The size of the ground state of a potential that changes its power, from energies alone

In the continuum in three dimensions, H = −∇² + V(r) (ħ = 1, mass ½), with V(r) = 30√(1 + r). Without its wavefunction, bound the ground state's kinetic energy ⟨T⟩, ⟨r²⟩, ⟨1/r⟩, the probability P of r < 0.5, and the polarizability α, defined by the second-order shift −½αF² under a potential Fz. Each gap is relative to the middle of its interval.

Bounds are rounded outwards (lower ones down, upper ones up), and the least transition energy Δ is rounded down. Gaps and other percentages come from the printed numbers.

Validated node counts give 42.815873 < E < 42.815874 for the ground state, and put the lowest p level above 47.882819. So every dipole transition costs at least Δ = 5.06694. The Thomas–Reiche–Kuhn sum Σ(Eₙ − E)|⟨n|z|0⟩|² = 1 then gives ⟨r²⟩ ≤ 3/Δ ≤ 0.59208 and ⟨T⟩ ≥ 3Δ/4 ≥ 3.8002 (Bertlmann–Martin).

For any f, the ground-state energy E(δ) of H + δf is concave in δ, with slope ⟨f⟩ at 0. So ⟨f⟩ lies between (E(δ) − E)/δ and (E − E(−δ))/δ, which need only lower bounds on E(±δ) and the upper bound on E. A numerical wavefunction was used to choose the size of δ, but any δ gives valid bounds.

For f = T, which changes the mass:
δ | E(δ) above | lower | E(−δ) above | upper | gap
0.1 | 43.1925 | 3.76 | 42.4111 | 4.05 | 7.4%
0.02 | 42.893302 | 3.871 | 42.737323 | 3.928 | 1.5%
0.004 | 42.831447 | 3.893 | 42.800254 | 3.905 | 0.31%

For f = r², H − δf is unbounded below, which gives no upper bound:
δ | E(δ) above | lower
1 | 43.3727 | 0.556
0.2 | 42.931832 | 0.5797
0.04 | 42.839272 | 0.5849

For f = 1/r:
δ | E(δ) above | lower | E(−δ) above | upper | gap
0.2 | 43.18768 | 1.859 | 42.43624 | 1.899 | 2.1%
0.04 | 42.890852 | 1.8744 | 42.740580 | 1.8824 | 0.43%
0.008 | 42.830894 | 1.8775 | 42.800839 | 1.8794 | 0.10%

For P, f is 1 inside r = 0.5 and 0 outside:
δ | E(δ) above | lower | E(−δ) above | upper | gap
2 | 43.3606 | 0.272 | 42.1809 | 0.318 | 16%
0.4 | 42.931778 | 0.2897 | 42.696355 | 0.2988 | 3.1%
0.08 | 42.839341 | 0.2933 | 42.792260 | 0.2952 | 0.65%

From ⟨T⟩ ≤ 3.905, Heisenberg's inequality gives ⟨r²⟩ ≥ 2.25/⟨T⟩ ≥ 0.57618, and its Coulomb version gives ⟨1/r⟩ ≤ √⟨T⟩ ≤ 1.9762. The first is exact for a Gaussian and the second for an exponential. At the uncertified true values, ⟨T⟩ ≈ 3.8992, ⟨r²⟩ ≈ 0.58632 and ⟨1/r⟩ ≈ 1.8784, these two inequalities miss by 1.6% and 5.1%, while the sum rule misses ⟨r²⟩ by 0.98% and ⟨T⟩ by 2.5%.

Altogether 0.5849 ≤ ⟨r²⟩ ≤ 0.59208. Since α = 2Σ|⟨n|z|0⟩|²/(Eₙ − E), Cauchy–Schwarz with the sum rule gives α ≥ ⟨r²⟩²/4.5 ≥ 0.0760 (Kirkwood), and replacing each denominator by Δ gives α ≤ 2⟨r²⟩/(3Δ) ≤ 0.0780.

The same steps for other parameters, each with its own small δ:
- V = 0.5√(1 + r) has Δ = 0.24126 and 0.1809 ≤ ⟨T⟩ ≤ 0.188, so 11.96 ≤ ⟨r²⟩ ≤ 12.44, which miss the uncertified 12.262 by 2.5% and 1.5%. Concavity gives ⟨r²⟩ ≥ 12.23, so 33.2 ≤ α ≤ 34.4.
- V = 4√(1 + r) has Δ = 1.1593 and 0.8694 ≤ ⟨T⟩ ≤ 0.8981, so 2.505 ≤ ⟨r²⟩ ≤ 2.588, which miss the uncertified 2.5573 by 2.0% and 1.2%. Concavity gives ⟨r²⟩ ≥ 2.551, so 1.44 ≤ α ≤ 1.49.